The third S° level of three bosons on a centre of charge 10, by projecting the repulsion

Three identical spinless bosons of unit mass and charge −1 move around a fixed charge Z = 10. In the continuum and in atomic units, H = Σᵢ(pᵢ²/2 − 10/rᵢ) + Σᵢ<ⱼ 1/rᵢⱼ. The sector S° has L = 0 and odd parity, with multiplets at E₁ ≤ E₂ ≤ …. Enclose E₃.

Bounds and ranges are rounded outwards (lower ends down, upper ends up), with the blocks' levels rounded down. The shares kept and each step's gap come from the printed numbers.

Without repulsion the orbitals lie at −50/n², and S° begins with 2p3p4p and 2p3d4d at −21.18056; 2p3p5p and 2p3d5d at −20.05556. So E₃ ≥ −20.05556. As Z → ∞ the third level becomes 96.5% 2p3p5p and 3.5% 2p3d5d. The hydrogenic Slater integrals of 2p3p5p, in units of Z, are F⁰ = 36697/390625, F² = 2022/78125, G⁰ = 96768/9765625, G² = 110592/9765625 for 2p3p; F⁰ = 0.03648, F² = 0.004795, G⁰ = 0.001446, G² = 0.001906 for 2p5p; F⁰ = 0.03256, F² = 0.007868, G⁰ = 0.001575, G² = 0.002081 for 3p5p.

For a projector P on pair functions, Cauchy–Schwarz gives 1/r₁₂ ≥ P(P r₁₂ P)⁻¹P (Bazley). With a single function this replaces ⟨1/r₁₂⟩ by 1/⟨r₁₂⟩. At Z = 10 the three pairs of 2p3p5p S° are:
pair | number | ⟨1/r₁₂⟩ | ⟨r₁₂⟩ | share kept
2p3p Pᵉ | 1 | F⁰ − F²/5 − G⁰ + G²/5 = 0.8112 | 1.379 | 89%
2p5p Pᵉ | 1 | F⁰ − F²/5 − G⁰ + G²/5 = 0.3446 | 3.695 | 79%
3p5p Pᵉ | 1 | F⁰ − F²/5 − G⁰ + G²/5 = 0.2983 | 3.896 | 86%
Summed over pairs, that keeps 1.25 of a repulsion of 1.45. With 2p3d5d mixed in, the first-order repulsion is 0.14470Z = 1.45.

Let P cover all pairs from 2p–5p, 3d–5d, so that a boson outside this set feels no repulsion. Lower all omitted orbitals of each l to the first of them, written for instance ≥4f (Fox). This comparison Hamiltonian splits into blocks. The inner block, with all three in the set, has 16 states, starting at −19.59963, −19.37663 and −18.72912. The others have infinitely degenerate levels. Here are the lowest few, one for each symmetry of the core, which is named by its largest component:
2p + ≥4f, ≥4f: −12.50000 − 50/16 − 50/16 ≥ −18.75000
2p3p Pᵉ + ≥6p: −17.29939 − 50/36 ≥ −18.68828
2p3d D° + ≥6d: −17.19315 − 50/36 ≥ −18.58204
3d4d Fᵉ + ≥4f: −8.25377 − 50/16 ≥ −11.37877
The first undercuts −18.72912, so E₃ ≥ −18.75000.

Next we add hydrogenic shells or compact orbitals r^(l+j) exp(−6r), j = 0, 1, …, whose one-boson levels are also replaced by lower bounds. Compact (1,1) means one s and one p in all. At each step E₃ lies above the lesser of the two block columns, and below full CI in the same orbitals, all verified in interval arithmetic. Gaps are relative to 1.38719, the best CI energy's rise above −20.05556, and times leave out the integrals and the other moves.
step | added | states | inner block's third level | lowest other block | CI | gap | seconds | other moves tried, and their gaps
1 | 2p–5p, 3d–5d | 16 | −18.72912 | 2p + ≥4f, ≥4f at −18.75000 | −18.57462 | 13% | 0.03 | –
2 | 4f | 19 | −18.72895 | Pᵉ + ≥6p at −18.68828 | −18.57464 | 11% | 0.01 | compact (1,1): 12%
3 | 6p, 6d | 46 | −18.72181 | Pᵉ + ≥7p at −18.31650 | −18.65202 | 5.0% | 0.03 | compact (1,1): 9.2%
4 | compact (1,1) | 62 | −18.70204 | Pᵉ + ≥7p at −18.30190 | −18.65485 | 3.4% | 0.02 | 7p, 7d: 4.3%
5 | compact (2,2,1) | 115 | −18.68061 | Pᵉ + ≥7p at −18.28781 | −18.66041 | 1.5% | 0.02 | 7p, 7d: 2.8%
6 | compact (3,3,2,1) | 214 | −18.67443 | Pᵉ + ≥7p at −18.28590 | −18.66394 | 0.76% | 0.05 | 7p, 7d: 1.0%; 5f: 1.4%
7 | compact (5,4,3,2) | 364 | −18.67121 | Pᵉ + ≥7p at −18.28469 | −18.66600 | 0.38% | 0.1 | 7p, 7d: 0.48%; 5f: 0.74%
8 | compact (7,6,5,4,3) | 1044 | −18.66921 | Pᵉ + ≥7p at −18.28427 | −18.66778 | 0.10% | 0.1 | 7p, 7d: 0.21%; 5f: 0.37%
9 | 7p, 7d | 1316 | −18.66898 | Pᵉ + ≥8p at −18.04511 | −18.66824 | 0.053% | 0.2 | 5f: 0.097%
10 | 8p, 8d | 1635 | −18.66892 | Pᵉ + ≥9p at −17.88115 | −18.66833 | 0.043% | 0.2 | 5f: 0.048%
11 | 5f | 1801 | −18.66884 | Pᵉ + ≥9p at −17.88114 | −18.66834 | 0.036% | 0.2 | 9p, 9d: 0.037%
12 | 9p, 9d | 2190 | −18.66882 | Pᵉ + ≥10p at −17.76385 | −18.66837 | 0.032% | 0.3 | –
Step 2 moves the limiting block's ≥4f to ≥5f for two bosons, worth 50(1/16 − 1/25 + 1/16 − 1/25) = 2.25, and the bound, now set by the inner block, gains 0.02105. Thus −18.66882 ≤ E₃ ≤ −18.66837, from step 12.

These diagnostics are uncertified, and use unrounded values. The last CI state's repulsion of 1.33 comes mainly from the pair symmetries below. The fourth column is the share that the projection misses in each step's own CI state. The last is how far the third inner level, whichever state that then is, falls if this symmetry's repulsion is dropped.
symmetry | pairs | repulsion | missed at steps 1–12 | fall
Pᵉ | 2.93 | 1.29 | 10%, 10%, 4.7%, 2.1%, 0.45%, 0.22%, 0.083%, 0.027%, 0.026%, 0.026%, 0.021%, 0.021% | 1.07
D° | 0.07 | 0.0407 | 10%, 9.8%, 5.1%, 4.9%, 2.2%, 0.54%, 0.37%, 0.094%, 0.092%, 0.092%, 0.057%, 0.057% | 0.848
In all 2.9×10⁻⁴ is missed, 92% of it in Pᵉ pairs, against a last gap of 0.00045. Traces aside, the CI state (in brackets, the inner block's) has 2.930 (2.930) p and 0.070 (0.070) d bosons, and in unscreened orbitals it includes 82% (82%) 2p3p5p, 9.9% (9.9%) 2p3p6p, 3.1% (3.1%) 2p3d5d and 3.0% (2.9%) 2p3p4p.

Only a core of unnatural parity couples with a free boson to S°. The S° continuum starts at the lowest Pᵉ level of two bosons, which a separate calculation puts in [−17.26367, −17.26366]. So E₃ is bound by 1.40470 to 1.40516. Step 12's other eigenvalues put E₁ in [−19.53286, −19.53245] and E₂ in [−19.28667, −19.28435]. With the inner block's next level in place of its third, the lower bound on E₄ first clears −18.66837 at step 3, with −18.55508, and reaches −18.49104 at step 12, which proves E₄ − E₃ ≥ 0.17733.

Beyond first order, Δ = E₃ + (361/1800)Z² − 0.14470Z lies in [−0.06027, −0.05981]. Projection and CI at other charges give:
Z = 6 (2p–10p, 3d–9d, 4f–5f + 25 compact): E₃ in [−6.41224, −6.41204], Δ in [−0.06044, −0.06024]
Z = 18 (2p–9p, 3d–9d, 4f–5f + 25 compact): E₃ in [−62.43582, −62.43495], Δ in [−0.06042, −0.05955]